A moment hierarchy for Ni₂₄ as a truncated octahedron

All 24 sites are Ni²⁺ (s = 1). H = Σ J Sᵢ·Sⱼ over 36 bonds (model values, cm⁻¹):
J = 10 on 1–6, 2–3, 4–5, 7–18, 8–9, 10–11, 12–13, 14–15, 16–17, 19–20, 21–22, 23–24
J = 8 on 1–2, 1–16, 2–15, 3–4, 3–12, 4–11, 5–6, 5–8, 6–7, 7–8, 9–10, 9–20, 10–21, 11–12, 13–14, 13–22, 14–23, 15–16, 17–18, 17–24, 18–19, 19–24, 20–21, 22–23
It has 2.8×10¹¹ states and 48 site symmetries. Enclose its ground-state energy E₀.

Bounds are rounded outwards (lower ones down, upper ones up). Gaps and percentages come from the printed bounds.

Luttinger–Tisza. The matrix J has det(x − J) = (x + 26)(x + 14)²(x + 10)³(x − 10)³(x − 14)²(x − 26)(x² + 16x − 100)³(x² − 16x − 100)³. Its lowest eigenvalue is −26, so J + μ ⪰ 0 for μ = 26. Then H + ½Σ μSᵢ² is a sum of squares, and E₀ ≥ −½Σ μ s(s+1) = −½(24×26×2) ≥ −624.00. With s² instead, unentangled states have ⟨H⟩ ≥ −312.00.

Or split H into solvable pieces and their symmetry images, and add up the minima. S(A) sums the spins on the sites A:
  3 S₁·S(2,6,16) ≥ −3×1×(3 + 1) = −12 [24 images]
  S₁·S(2,6) ≥ −1×(2 + 1) = −3 [48 images]
Pairs in several pieces get their full J: 2×3 + 2×1 = 8 on 1–2; 2×3 + 4×1 = 10 on 1–6 (and pairs equivalent by symmetry). So E₀ ≥ −24×12 − 48×3 = −432. Luttinger–Tisza's optimum would make 3 S₁·S(2,6,16) ≈ −18.0, below its minimum.

Singlets on 1–6, 2–3, 4–5, 7–18, 8–9, 10–11, 12–13, 14–15, 16–17, 19–20, 21–22, 23–24 give E₀ ≤ −12×20 = −240.

Matrix-product states of spin 0 keeping 10, 30, 100 and 300 multiplets (40 s) certify E₀ ≤ −379.25, −386.27, −388.07 and −388.28. From below, minimize ⟨H⟩ over moments that obey ⟨O†O⟩ ≥ 0 for O in a growing span of operators, and two commutator conditions that any ground state meets. Quadratics are Sᵢ·Sⱼ, Sᵢ×Sⱼ and the symmetric traceless tensors SᵢᵃSⱼᵇ (also with i = j). Gaps are relative to the best trial energy, −388.28:
  the identity and the 24 spins, which is Luttinger–Tisza with the best μ (12 moments, <0.1 s): E₀ ≥ −624.00, gap 61%
  + quadratics on the 36 bonds (103 moments, 0.1 s): E₀ ≥ −399.83, gap 3.0%
  + quadratics on 96 pairs within distance 2 (359 moments, 0.5 s): E₀ ≥ −395.72, gap 1.9%
  + quadratics on all 276 pairs (929 moments, 6 s): E₀ ≥ −392.71, gap 1.1%
  + ⟨[H, Sᵢ·Sⱼ×Sₖ]⟩ = 0 (929 moments, 6 s): E₀ ≥ −392.65, gap 1.1%
  + ⟨[O†, [H, O]]⟩ ≥ 0 (929 moments, 13 s): E₀ ≥ −391.74, gap 0.89%
  + Sᵢ(Sⱼ·Sₖ) and Sᵢ·Sⱼ×Sₖ on connected sites (2001 moments, 27 s): E₀ ≥ −389.30, gap 0.26%
So −16.221 ≤ E₀/24 ≤ −16.178. Entanglement gains at least −312 + 388.28 = 76.28 cm⁻¹, and the enclosure's width, 1.02, is 1.3% of that.

The quadratics gain 231.29 in reaching −392.71. That bound falls to −409.24 (7% of the gain lost) without Sᵢ·Sⱼ, falls to −471.70 (34% of the gain lost) without Sᵢ×Sⱼ and falls to −392.74 (under 1% of the gain lost) without the tensors.

Uncertified mean ⟨Sᵢ·Sⱼ⟩ in the last relaxation (trial state in brackets), for 216 of the 276 pairs:
  distance 1: −1.207 (−1.204) on 24 pairs like 1–2, −1.313 (−1.309) on 12 pairs like 1–6
  distance 2: 0.836 (0.839) on 48 pairs like 1–3, 0.887 (0.889) on 12 pairs like 1–15
  distance 3: −0.802 (−0.806) on 24 pairs like 1–4, −0.782 (−0.790) on 24 pairs like 1–8, −0.749 (−0.760) on 24 pairs like 1–12
  distance 4: 0.707 (0.719) on 12 pairs like 1–9
  distance 5: −0.699 (−0.715) on 24 pairs like 1–10
  distance 6: 0.679 (0.695) on 12 pairs like 1–21
The pieces' gap of 11% arises as the trial state's unrounded correlations give 3 S₁·S(2,6,16) ≈ −11.15 against −12 and S₁·S(2,6) ≈ −2.51 against −3.

With ⟨H⟩ at most the trial energy, quadratics and commutators certify that in any ground state ⟨Sᵢ·Sⱼ⟩, averaged over the 24 pairs like 1–2, is in [−1.265, −1.144], below the unentangled limit −1. Likewise S(S+1) ≤ 3.2, so the total spin is at most 1. As no loop is frustrated, Lieb–Mattis does better, and gives exactly 0.